Free energy of a five-colour vertex model on the square lattice

Each edge of the infinite square lattice has one of the colours a, b, c, d, e. Counting the distinct colours on its four edges, a vertex has Boltzmann weight 2 with two colours or three colours; 1 with four colours; and is otherwise forbidden. Bound κ = lim Z^(1/N), where Z sums these weights on a rectangle of N vertices, with the outgoing edges free. The free energy per vertex is −kT ln κ.

Bounds are rounded outwards (lower ones down, upper ones up), and the gaps between them come from the printed numbers.

Let λₙ and μₙ be the growth factors of Z per row on an open strip and on a cylinder, with rows of n vertices. Building Z column by column instead uses a matrix S that is symmetric, because the weights are mirror symmetric. Rayleigh's principle for S, with half of a strip as trial vector, gives κ^(n−m) ≥ λₙ/λₘ for even m < n, and tr Sⁿ gives κⁿ ≤ μₙ for even n (Calkin–Wilf).

Each growth factor is the top eigenvalue of a transfer matrix T, in which a row stands for the n edges that lead to the next. Rows equivalent under spatial symmetry or any permutation of the states form one class. Entry (i, j) sums the weights of all rows of class j that can follow one of class i. Rows that are forbidden, or that nothing can follow, are left out.

With no vertices a row is one free edge, so λ₀ = 5.
Strip of 1, on a alone: λ₁ = 224.
Strip of 2, on aa, ab: T = [2032 8016; 2004 8028], so λ₂ = 5030 + 2√6263017 ≈ 10035.
Cylinder of 2, joined both ways round, on aa, ab: T = [424 1608; 402 1602], so μ₂ = 1013 + √993337 ≈ 2009.7.
Strip of 3, on aaa, aab, aba, abc: T = [18432 145408 71808 215040; 18176 144544 71824 215472; 17952 143648 72048 215664; 17920 143648 71888 215824] maps (2, 2, 2, 2) to (901376, 900032, 898624, 898560), so 898560/2 ≤ λ₃ ≤ 901376/2. Numerically, λ₃ ≈ 449577.
Cylinder of 3, on aaa, aab, abc: T = [3720 43608 42912; 3634 43286 43080; 3576 43080 43152] maps (2, 2, 2) to (180480, 180000, 179616), so 179616/2 ≤ μ₃ ≤ 180480/2. Numerically, μ₃ ≈ 89918.

Each eigenvalue lies between a Rayleigh quotient and the largest ratio (Tv)ᵢ/vᵢ of a positive vector (Collatz–Wielandt), and what follows uses those enclosures unrounded, or the exact values. The table takes the best m, and gives the least gap so far in ln κ over the estimated entropy, Δ ≈ 3.18 per vertex. The times at n = 3 and 5 include finding μₙ.
n | m | κ ≥ | κ ≤ | gap/Δ | time
1 | 0 | 44.8000 | – | – | <0.01 s
2 | 0 | 44.8000 | 44.8293 | 0.021% | <0.01 s
3 | 2 | 44.8000 | – | 0.021% | 0.02 s
4 | 2 | 44.8000183 | 44.8000230 | 3.3×10⁻⁶% | 0.1 s
5 | 4 | 44.8000183 | – | 3.3×10⁻⁶% | 0.7 s
6 | 4 | 44.8000183112 | 44.8000183123 | 7.7×10⁻¹⁰% | 3 s

Altogether 3.802208548152 ≤ ln κ ≤ 3.802208548178. With all weights raised to the powers 1 ∓ 0.00002, μ₆ gives κ ≤ 44.7994637965 and κ ≤ 44.8005728357. As ln κ is convex in that power, chords to κ ≥ 44.8000183112 bound its slope, the mean log weight per vertex: 0.6188815 ≤ ⟨ln w⟩ ≤ 0.6188849. So the entropy has 3.1833236 ≤ ln κ − ⟨ln w⟩ ≤ 3.1833271.